Delsarte–Yudin and Cohn–Woo three-point bounds for 32 particles on the sphere S⁸ with the inverse-cube repulsion 1/r³

N = 32 classical particles lie on the unit sphere in ℝ⁹, and r is the chord between two. The energy E sums 1/r³ over all 496 pairs, and E₀ is its minimum.

Bounds are rounded outwards (lower ones down, upper ones up). The percentages that pairs and triples leave or close come from the printed bounds.

With t = x·y = 1 − r²/2, a pair has f(t) = 1/(2 − 2t)^(3/2). The zonal polynomials of S⁸ are P₁ = t, P₂ = (9t² − 1)/8, P₃ = (11t³ − 3t)/8, P₄ = (143t⁴ − 66t² + 3)/80, … By the addition theorem, each structure factor S_k = 1 + (1/16) Σ_pairs P_k(t) is a sum of squares. For h = Σ c_k P_k,
E = 512 c₀ − 16 h(1) + Σ_pairs (f − h) + 16 Σ_(k≥1) c_k S_k,
so E₀ ≥ 512 c₀ − 16 h(1) if h ≤ f and c₁, c₂, … ≥ 0.

Where should h touch f? The uniform moments are ⟨t^j⟩ = 0, 1/9, 0, 1/33, … If S₁ to S_m vanished, a particle's 31 partners would have Σ t^j = 32⟨t^j⟩ − 1 = −1, 23/9, −1, −1/33, … up to j = m. Rule m, the Gauss or Radau quadrature for these sums, puts w partners at each root t of a polynomial. As f's derivatives are nonnegative, its Hermite interpolant there is an h ≤ f. Each has c_k ≥ 0, and proves E₀ ≥ 16 Σ w f. The last column is the rule's own 1 + Σ w P_(m+1)(t), which no real configuration can make negative. All entries are calculated from the unrounded t and w.
m | polynomial | t (w) | f(t) | lower bound | S_(m+1)
1 | 31t + 1 | −1/31 (31) | 0.3371 | 167.2 | −2.8
2 | (t + 1)(135t − 7) | −1 (2.48), 0.052 (28.52) | 0.1250, 0.3829 | 179.71 | −2.0
3 | 99t² + 36t − 7 | −0.504 (8.3), 0.140 (22.7) | 0.1917, 0.4435 | 186.539 | 1.0
At m = 4 the rule needs w = −6.5 at t = −1. Rule 3 has S₅ = 1.8, S₆ = 0.88, S₇ = 0.62, S₈ = 1.1, S₉ = 1.1, and nothing negative up to k = 16, so by duality those degrees add nothing.

For an explicit h of degree 3, round the nodes to −0.5, −0.5, 0.15, 0.15 (doubled where h is tangent). Calculated unrounded and shown to 6 decimals, f's divided differences are
order 0: 0.19245, 0.19245, 0.451156, 0.451156
order 1: 0.19245, 0.398009, 0.796157
order 2: 0.316244, 0.612536
order 3: 0.455834
h = 0.19245 + 0.19245(t + 0.5) + 0.316244(t + 0.5)² + 0.455834(t + 0.5)²(t − 0.15)
= 0.350642 + 0.554278t + 0.703703t² + 0.455834t³
= 0.428832 + 0.678596 P₁ + 0.625514 P₂ + 0.331515 P₃.
Here f − h = (t + 0.5)²(t − 0.15)² f⁽⁴⁾(ξ)/24 ≥ 0, h(1) = 2.064457 and E₀ ≥ 186.53.

Could real particles follow rule 3? Call its shells A, B. The polynomials ℓ_a = Σ ℓ_ak P_k that are 1 on shell a and 0 on the others are 0.2178 − 1.5522 P₁, 0.7822 + 1.5522 P₁. Sums of their products would be uniform averages, so a pair in shell c, at t, would carry 32 Σ ℓ_ak ℓ_bk P_k(t)/n_k − ℓ_a(1)δ_bc − ℓ_b(1)δ_ac triangles with the other sides a and b, where n_k = 1, 9 counts harmonics. The table uses the unrounded t and ℓ.
ab on c | Gram determinant | count
AA on A | −0.018 | −0.13
AB on A | 0.544 | 7.434
BB on A | 0.687 | 15.263
AA on B | 0.544 | 2.72
AB on B | 0.687 | 5.584
BB on B | 0.946 | 16.113
The count is negative for AA on A. About one particle, each of its B partners would see others at azimuthal cosines −0.534 (×5.584), 0.123 (×16.113), so (from the unrounded values) their structure factors on S⁷ would start 0, 0, 0.26, 1.16, 1.68, 0.8.

For three distinct particles x, y, z let u = x·y, v = x·z, p = y·z − uv and q = (1 − u²)(1 − v²). The zonal polynomials of the azimuths about x become Q₀ = 1, Q₁ = p, Q₂ = (8p² − q)/7, Q₃ = (10p³ − 3pq)/7, Q₄ = (40p⁴ − 20p²q + q²)/21, Q₅ = (56p⁵ − 40p³q + 5pq²)/21, … Averaged over triples, M_k[i, j] = 30⟨u^i v^j Q_k⟩ + ⟨u^(i+j) (1 − u²)^k⟩ is positive semidefinite, by the same addition theorem, and the Gram determinant requires q ≥ p². A semidefinite program adds this up to total degree D, and interval arithmetic verifies its bound.
D | moments | nearest shells t (w) with w > 0.06, uncertified | lower bound | seconds
6 | 22 | −0.5 (8.3), −0.05 (0.3), 0.14 (22.4) | 186.579 | 0.1
8 | 40 | −0.53 (6.9), −0.35 (1.6), 0.14 (22.3), 0.37 (0.2) | 186.746 | 0.6
10 | 66 | −0.5 (8.3), −0.03 (0.8), 0.15 (21.8) | 186.786 | 0.4
12 | 101 | −0.49 (8.6), 0.14 (22.4) | 186.787 | 3.4
14 | 146 | −0.49 (8.6), 0.14 (22.4) | no gain | 10

The best of 1000 numerical descents has, numerically, the same distances around every particle. Its pairs lie at t = −0.749 (×16), −0.435 (×128), 0.126 (×224), 0.184 (×128), where f = 0.1529, 0.2057, 0.4324, 0.4793 (at the unrounded t). Its verified energy gives 186.787 ≤ E₀ ≤ 186.982. Random positions average 240.48, so the correlation energy (the amount that the upper bound saves) is 53.50. Pairs alone leave 0.83% of the correlation energy. Triples close 9.0% of that at D = 6, 46.7% at D = 8, 55.8% at D = 10, 56.0% at D = 12 and 56.0% at D = 14, leaving 0.36%.

At D = 8 the gain over pairs (uncertified) falls to 46% without M₀, 27% without M₁ and 58% without M₂. It stays above 95% without any one of q ≥ p², M₃ and M₄. At D = 14, S₁ to S₅ are 0, 0, 0.048, 0.98, 1.8 in the relaxed optimum (where 0 means under 10⁻⁴) and 0, 0.0085, 0, 1.1, 1.6 in the trial. On the trial, the certificate's slack comes from penalized triangles (49%), M₂ (32%), pairs off the contacts (9%) and smaller terms (10%). No pair's slack can exceed the gap, so interval bounds on it show that a ground state has every r ≥ 0.7.